8 to 79 fermions held together by an exponential well

N identical fermions move in the three-dimensional continuum at zero total momentum, with H = Σpᵢ²/2m + Σv(rᵢⱼ) over all pairs and v(r) = −12 exp(−r). Units are ħ = m = 1. They have four spin states. Bound the bottom E of the spectrum when these hold 2 + 2 + 2 + 2, 4 + 4 + 4 + 3, 7 + 7 + 7 + 6 or 20 + 20 + 20 + 19 particles.

Bounds are rounded outwards (lower ones down, upper ones up), with each boson energy in the summary rounded up. Gaps come from the printed numbers.

Pairs. At zero total momentum H is the sum over pairs of ap² + v with a = 2/N (Hall–Post), so an even pair is above that operator's lowest even level, and an odd pair above its lowest odd one (0 if there is none). Even pairs outnumber odd ones by at most Σ(column − row) over the Young diagram whose columns are the spin populations.
Stars. H is also half the sum, over each choice of a central particle, of the others moving independently around it in ap² + v with a = 1/(N − 1) (Lévy-Leblond). They must fill its levels by Pauli's rule. Let Fₙ be the sum of the lowest n states; labels such as 1p count the levels within a partial wave. A spin state with n particles then contributes [(N − n)Fₙ + nFₙ₋₁]/2.
Upper bounds come from determinants of oscillator orbitals, the lowest being exp(−r²/2s), filled in the order x, y, z, xx, xy, xz, yy, …. With Q quanta, their internal kinetic energy is (Q + (3/2)(N − 1))/2s, and their potential energy is a sum of Talmi integrals Iₖ, the means of v in the densities r²ᵏ exp(−r²/2s). As v is concave in r², any tangent α + λr² lies above it, and that solvable problem bounds E from the same side (envelope theory).

N = 2 + 2 + 2 + 2. At a = 1/4 the even and odd levels are at least −5.578 and −3.414. The diagram gives 8, so at least 10 of the 28 pairs are odd, and E ≥ 18 × (−5.578) + 10 × (−3.414) ≥ −134.6. At a = 1/7 the lowest states are at or above −6.491 (1s) and −4.524 (1p ×3), so E ≥ 12 F₂ + 4 F₁ = 12 × (−11.015) + 4 × (−6.491) ≥ −158.2. The determinant has Q = 4 and ⟨H⟩ = 7.25/s + (33/2)I₀ + 7I₁ + (9/2)I₂. At s = 0.135, I₀, I₁, … ≈ −6.876, −5.664, −4.847, so ⟨H⟩ ≈ 53.7 − 174.9 and E ≤ −121.2. The tangent at r = 0.715 has α ≈ −7.969 and λ ≈ 4.105, so E ≤ 28α + 14.5√(16λ) ≤ −105.6.

N = 4 + 4 + 4 + 3. At a = 2/15 the even and odd levels are at least −6.597 and −4.656. The diagram gives 0, so on average at least 52.5 of the 105 pairs are odd, and E ≥ 52.5 × (−6.597) + 52.5 × (−4.656) ≥ −590.8. At a = 1/14 the lowest states are at or above −7.483 (1s) and −5.785 (1p ×3), so E ≥ 16.5 F₄ + 12 F₃ + 1.5 F₂ = 16.5 × (−24.838) + 12 × (−19.053) + 1.5 × (−13.268) ≥ −658.4. The determinant has Q = 11 and ⟨H⟩ = 16/s + (165/4)I₀ + 45I₁ + (75/4)I₂. At s = 0.0835, I₀, I₁, … ≈ −7.707, −6.615, −5.852, so ⟨H⟩ ≈ 191.6 − 725.3 and E ≤ −533.7. The tangent at r = 0.595 has α ≈ −8.588 and λ ≈ 5.562, so E ≤ 105α + 32√(30λ) ≤ −488.3.

N = 7 + 7 + 7 + 6. At a = 2/27 the even and odd levels are at least −7.435 and −5.723. The diagram gives −39, so at least 195 of the 351 pairs are odd, and E ≥ 156 × (−7.435) + 195 × (−5.723) ≥ −2276. At a = 1/26 the lowest states are at or above −8.240 (1s), −6.780 (1p ×3), −5.910 (2s) and −5.610 (1d ×5), so E ≥ 30 F₇ + 21 F₆ + 3 F₅ = 30 × (−45.710) + 21 × (−40.100) + 3 × (−34.490) ≥ −2317. The determinant has Q = 34 and ⟨H⟩ = 36.5/s + (1593/16)I₀ + (1139/8)I₁ + 37I₂ + (365/8)I₃ + (423/16)I₄. At s = 0.0587, I₀, I₁, … ≈ −8.2585, −7.2646, −6.5548, −6.0013, −5.5485, so ⟨H⟩ ≈ 621.8 − 2519.6 and E ≤ −1897. The tangent at r = 0.553 has α ≈ −8.811 and λ ≈ 6.241, so E ≤ 351α + 73√(54λ) ≤ −1752.

N = 20 + 20 + 20 + 19. At a = 2/79 the even and odd levels are at least −8.687 and −7.377. The diagram gives −624, so on average at least 1852.5 of the 3081 pairs are odd, and E ≥ 1228.5 × (−8.687) + 1852.5 × (−7.377) ≥ −24338. At a = 1/78 the lowest states are at or above −9.314 (1s), −8.227 (1p ×3), −7.538 (2s), −7.331 (1d ×5), −6.776 (2p ×3) and −6.558 (1f ×7), so E ≥ 88.5 F₂₀ + 60 F₁₉ + 9.5 F₁₈ = 88.5 × (−144.422) + 60 × (−137.864) + 9.5 × (−131.306) ≥ −22301. The determinant has Q = 177 and ⟨H⟩ = 147/s + ⟨V⟩. At s = 0.0295, ⟨H⟩ ≈ 4983.1 − 24136.6 and E ≤ −19153. The tangent at r = 0.455 has α ≈ −9.3454 and λ ≈ 8.3663, so E ≤ 3081α + 294√(158λ) ≤ −18104.

Summary. The first bound puts every pair in the even level. The gap is between the best lower bound and the upper one, relative to the size of the lower bound.
N | no Pauli rule | parity | stars | upper bound | gap
2 + 2 + 2 + 2 | −156.2 | −134.6 | −158.2 | −121.2 | 10% (parity)
4 + 4 + 4 + 3 | −692.7 | −590.8 | −658.4 | −533.7 | 9.7% (parity)
7 + 7 + 7 + 6 | −2610 | −2276 | −2317 | −1897 | 17% (parity)
20 + 20 + 20 + 19 | −26765 | −24338 | −22301 | −19153 | 14% (stars)
Subtracting the energy of a Gaussian state of as many bosons proves that antisymmetry costs at least −134.6 + 155.0 = 20.4 for N = 8, −590.8 + 689.4 = 98.6 for N = 15, −2276 + 2601 = 325 for N = 27 and −22301 + 26719 = 4418 for N = 79.